The inverse-distance sum at H in H₂CCl from energy bounds alone

H₂CCl is planar (yz), with C–Cl in that order along the twofold axis z. It has C–H = 1.09 Å, C–Cl = 1.71 Å and ∠HCCl = 118°. Ĥ is the Coulomb Hamiltonian of 9 electrons (16 more are frozen) in 8 orbitals: 2b₂² 7a₁² 2b₁² 3b₂² 3b₁¹ of Hartree–Fock (ROHF) in cc-pVDZ, and the 3 virtual combinations closest to the STO-3G space. Its rounded integrals define a finite-basis problem, not the continuum one. Energies are in mEh, with totals counted from E(ROHF) = −498.481 Eh. The spin-averaged Fock levels are 2b₂ −637 (50% on C), 7a₁ −574 (57% on Cl), 2b₁ −491 (94% on Cl), 3b₂ −448 (88% on Cl), 3b₁ −118 (93% on C), 8a₁ 371 (54% on C), 9a₁ 586 (50% on H) and 4b₂ 671 (52% on H). Percentages are uncertified weights of orbitals on sets of like atoms and, below, of vectors in excitations i → a of the ROHF determinant (only the largest are listed).

ψ is the lowest of 580 ²B₁ states (in C₂v), and A is the inverse-distance sum at H, Σ1/r over the active electrons, with r measured from the H nucleus, averaged over the 2 such atoms (in a₀⁻¹). Operators are projected on these states. Enclose ⟨A⟩ in ψ from the concavity of the lowest energy of Ĥ + λA, using a sharp floor under the second level and these trial states, found anew at each λ in fixed orbitals: Ritz vectors in the Hartree–Fock determinant's Krylov spaces. Bounds are rounded outwards. Widths are taken from the printed bounds; other table entries, intermediate steps and diagnostics use unrounded values.

As exceptions, the worked example's bounds on ⟨A⟩, its δ, each λ* and ratios quoted in the text come from the printed numbers. The Ritz bound U is rounded up, and Temple's L down.

Shell by shell, ROHF gives 2×0.5820 (2b₂) + 2×0.3449 (7a₁) + 2×0.2219 (2b₁) + 2×0.2809 (3b₂) + 0.3979 (3b₁) ≈ 3.257. A's spectrum lies between A₋ = 2.58 and A₊ = 5.25. With ψ as a trial state, the lowest ²B₁ level of Ĥ + λ(A − 3.26) obeys E₀(λ) ≤ E₀(0) + λ(⟨A⟩ − 3.26). So ⟨A⟩ is enclosed by a Ritz bound U ≥ E₀(0) and Temple's L = E − σ²/(β − E) ≤ E₀(±λ), where E and σ are a trial state's mean energy and spread. β is the second level (at λ = 0, 91% 2b₁ → 3b₁) rounded down, and is proved by an untimed Cholesky factorization after lifting the lowest state. λ is in mEh per a₀⁻¹.

Krylov 6 (6 functions) has U = −31.921. At λ = 100, L = −32.0430 − 10.028²/(272 + 32.0430) ≈ −32.374, so ⟨A⟩ ≥ 3.26 + (−32.374 + 31.921)/100 ≈ 3.255. At λ = −100, L = −33.5367 − 13.604²/(247 + 33.5367) ≈ −34.197, so ⟨A⟩ ≤ 3.26 + (−31.921 + 34.197)/100 ≈ 3.283.
λ | E | σ | β | L | ⟨A⟩
−500 | −58.004 | 20.6 | 180 | −59.788 | ≤ 3.316
−200 | −36.918 | 15.1 | 232 | −37.764 | ≤ 3.290
−100 | −33.537 | 13.6 | 247 | −34.197 | ≤ 3.283
−50 | −32.510 | 12.9 | 254 | −33.088 | ≤ 3.284
−20 | −32.105 | 12.4 | 258 | −32.633 | ≤ 3.296
0 | −31.922 | 12.0 | 260 | −32.418 | –
20 | −31.808 | 11.7 | 263 | −32.270 | ≥ 3.242
50 | −31.767 | 11.1 | 267 | −32.178 | ≥ 3.254
100 | −32.043 | 10.0 | 272 | −32.374 | ≥ 3.255
200 | −33.870 | 8.40 | 283 | −34.093 | ≥ 3.249
500 | −49.229 | 10.3 | 306 | −49.529 | ≥ 3.224

Summed over excited states, the uncertified curvature −E₀″(0) is χ = 2×0.167²/676 (91% 7a₁ → 8a₁) + 2×0.122²/798 (81% 3b₂ → 4b₂) + 2×0.120²/1013 (53% 2b₂ → 4b₂) + 2×0.0729²/1018 (34% 7a₁ 2b₁ → 3b₁ 8a₁) + … ≈ 0.000175. If the uncertainty δ = U − L(0) = 0.497 and χ stayed constant, ±λ would give a width of 2δ/λ + χλ, which is least, 0.026, at λ* = √(0.994/0.000175) ≈ 75. Of the actual 0.028, rounding aside, about 64% comes from curvature, 28% from the errors of L and the rest from the error of U. Upper bounds E cannot replace L: doing so at λ = ±2 would claim [3.26725, 3.26760], and miss the true 3.26777.

For each trial space, trying round λ in a range set by λ*, the excitation gap and A's spread, and with the width in units of 0.0106, the distance from ROHF's 3.2572 to the uncertified true 3.2678:
trial | dimension | ms each | δ | λ* | best λ tried | lower | upper | width
ROHF | 1 | <0.1 | 190 | 1500 | 1000, −500 | 2.8 | 4.1 | 120
Krylov 2 | 2 | 0.6 | 12 | 370 | ±200 | 3.19 | 3.38 | 18
Krylov 4 | 4 | 0.9 | 1.2 | 120 | ±100 | 3.249 | 3.294 | 4.2
Krylov 6 | 6 | 1 | 0.50 | 75 | ±100 | 3.255 | 3.283 | 2.6
Krylov 8 | 8 | 2 | 0.13 | 39 | ±50 | 3.261 | 3.276 | 1.4
Krylov 12 | 12 | 2 | 0.0067 | 8.8 | ±10 | 3.2662 | 3.2694 | 0.30
Krylov 16 | 16 | 3 | 0.00013 | 1.2 | ±1 | 3.26755 | 3.26799 | 0.042

From Krylov 6 to Krylov 16, δ shrinks 3800-fold and the width 64-fold. The ROHF value, 3.257197, is first excluded by Krylov 8, and Krylov 16 proves that correlation in this space raises ⟨A⟩ by 0.01035 to 0.01080 a₀⁻¹. Of the uncertified shift, 0.0106, changes of occupation (chiefly 2b₂ −0.014, 7a₁ −0.021, 8a₁ +0.018, 9a₁ +0.009 and 4b₂ +0.012) supply 0.0047. The other 0.0059 is off-diagonal, A_pq times the density matrix, with its largest terms from 2b₁–3b₁ (2×0.0476×0.0338 ≈ 0.0032), 7a₁–8a₁ (2×0.112×0.00924 ≈ 0.0021) and 2b₂–4b₂ (2×0.123×0.00670 ≈ 0.0016).

Varying C–Cl, with new orbitals but λ kept near its best value above, Krylov 16 gives:
C–Cl | ROHF value | β − U | δ | λ | lower | upper
1.50 Å | 3.41 | 326 | 8.2×10⁻⁶ | ±0.5 | 3.41860 | 3.41873
1.71 Å | 3.257 | 292 | 0.00013 | ±1 | 3.26755 | 3.26799
2.00 Å | 3.091 | 249 | 0.0010 | ±5 | 3.1077 | 3.1091
2.30 Å | 2.958 | 200 | 0.0052 | ±5 | 2.9908 | 2.9941
2.70 Å | 2.82 | 123 | 0.14 | ±5 | 2.867 | 2.924

So ⟨A⟩ falls at each step from 1.50 Å to 2.70 Å.